Weighted Anderson clusters for a spin-½ Heisenberg strip with two sites and two triangles per cell

Each cell n ∈ ℤ has spins aₙ and bₙ of length ½ (ħ = 1), and

H = Σₙ [aₙ·bₙ + bₙ·aₙ₊₂ + aₙ·aₙ₊₁ + aₙ·aₙ₊₂].

Bound the ground-state energy per cell, e, by sharing each coupling among its copies in a finite cluster, equally and then optimally.

Gaps come from the printed, rounded bounds.

If the translates of K add up to H, then e is at least K's lowest level. All bounds are verified and rounded outwards. On the consecutive sites a₁, b₁, a₂, b₂, a₃ (written a₁…a₃), equal shares give

K = (1/2) (a₁·b₁ + a₂·b₂ + a₁·a₂ + a₂·a₃) + b₁·a₃ + a₁·a₃.

The sectors of K begin at −1.3052 for total spin ½ (5 multiplets), −0.728 for 3/2 (4) and 1 for 5/2 (1). The lowest is a root of 64λ⁴ + 128λ³ + 48λ² − 20λ − 9. So e ≥ −1.306.

The lowest multiplet has ⟨a₁·b₁⟩ = 0.17 and ⟨a₂·b₂⟩ = −0.64; ⟨a₁·a₂⟩ = −0.29 and ⟨a₂·a₃⟩ = −0.01. To first order, moving part of a positive coupling to a copy with a higher mean raises the level. Optimizing and rounding gives

K = 0.7 a₁·b₁ + 0.3 a₂·b₂ + b₁·a₃ + 0.3 a₁·a₂ + 0.7 a₂·a₃ + a₁·a₃.

The sectors of K begin at −1.151 for total spin ½, −0.824 for 3/2 and 1 for 5/2. So e ≥ −1.151. This cluster's −1.149 in the table below uses the shares before rounding.

Matrix-product states of bond dimension χ give e ≤ −0.813 (χ = 2), −0.910 (χ = 4), −0.923 (χ = 8), −0.9317 (χ = 16), −0.9329 (χ = 32) and −0.9330 (χ = 48). For 11 of the 19 clusters tried, picked by their results, the table has the lower bound with equal shares, that level's total spin, and the bound with optimized shares. A gap is the distance to −0.9330 as a fraction of |e| ≈ 0.9330.

cluster | spins | states | equal shares | total spin | gap | optimized | gap | time
a₁…a₃ | 5 | 32 | −1.306 | ½ | 40% | −1.149 | 23% | 0.02 s
b₁…a₄ | 6 | 64 | −1.25 | degenerate | 34% | −1.038 | 11% | 0.02 s
a₁…a₄ | 7 | 128 | −1.120 | ½ | 20% | −0.986 | 5.7% | 0.05 s
b₁…a₅ | 8 | 256 | −1.119 | 0 | 20% | −0.978 | 4.8% | 0.1 s
a₁…a₅ | 9 | 512 | −1.069 | ½ | 15% | −0.951 | 1.9% | 0.2 s
b₁…a₆ | 10 | 1024 | −0.998 | 1 | 7.0% | −0.949 | 1.7% | 0.3 s
a₁…a₆ | 11 | 2048 | −1.041 | ½ | 12% | −0.946 | 1.4% | 0.8 s
b₁…a₇ | 12 | 4096 | −1.019 | 0 | 9.2% | −0.946 | 1.4% | 5 s
a₁…a₇ | 13 | 8192 | −1.021 | ½ | 9.4% | −0.9424 | 1.0% | 3 s
a₁…b₇ | 14 | 16384 | −1.032 | 0 | 11% | −0.9422 | 0.99% | 13 s
b₁…a₈ | 14 | 16384 | −0.982 | 1 | 5.3% | −0.9401 | 0.76% | 12 s

So −0.9401 ≤ e ≤ −0.9330. The lower bound comes from the row b₁…a₈, by a separate certificate that is not printed. Optimized, b₁…a₅ already beats the −0.982 of 14 spins with equal shares. On a₁…a₆ optimizing gains 0.095. With the rest kept equal, reweighting aₙ·bₙ alone recovers 32% of the unrounded gain; bₙ·aₙ₊₂ alone, 22%; aₙ·aₙ₊₁ alone, 32%; aₙ·aₙ₊₂ alone, 10% (separate gains need not add up).

On b₁…a₈, the rounded shares below, listed from left to right, prove e ≥ −0.9405. This cluster's −0.9401 in the table above uses the shares before rounding. At the optimum, some state of the lowest level gives all copies of a term one mean. The means are uncertified.

term | copies' means at equal shares | new shares | common mean at the optimum | trial state
aₙ·bₙ | −0.62, −0.29, −0.42, −0.35, −0.20, −0.47 | 0.07, 0.15, 0.28, 0.24, 0.21, 0.05 | −0.380 | −0.376
bₙ·aₙ₊₂ | −0.47, −0.20, −0.35, −0.42, −0.29, −0.62 | 0.05, 0.21, 0.24, 0.28, 0.15, 0.07 | −0.380 | −0.376
aₙ·aₙ₊₁ | −0.30, −0.24, −0.31, −0.31, −0.24, −0.30 | 0.04, 0.18, 0.28, 0.28, 0.18, 0.04 | −0.282 | −0.284
aₙ·aₙ₊₂ | 0.10, 0.04, 0.14, 0.04, 0.10 | 0.14, 0.22, 0.28, 0.22, 0.14 | 0.103 | 0.103

Periodic rings have the uncertified energies per cell −0.9380 for 6 cells (inside [−0.9401, −0.9330]), −0.9300 for 7 (above) and −0.9350 for 8 (inside).

With coupling J on aₙ·aₙ₊₂, the cluster a₁…a₃ has these rounded best shares. The upper bounds use χ ≤ 16.

J | equal-share bound | shares of aₙ·bₙ | aₙ·aₙ₊₁ | e ≥ | e ≤
0.25 | −1.339 | 0.6, 0.4 | 0.3, 0.7 | −1.309 | −1.042
0.5 | −1.296 | 0.6, 0.4 | 0.3, 0.7 | −1.251 | −1.000
1.5 | −1.567 | 1, 0 | 0.5, 0.5 | −1.125 | −0.910
2 | −1.914 | 1, 0 | 0.5, 0.5 | −1.5 | −0.994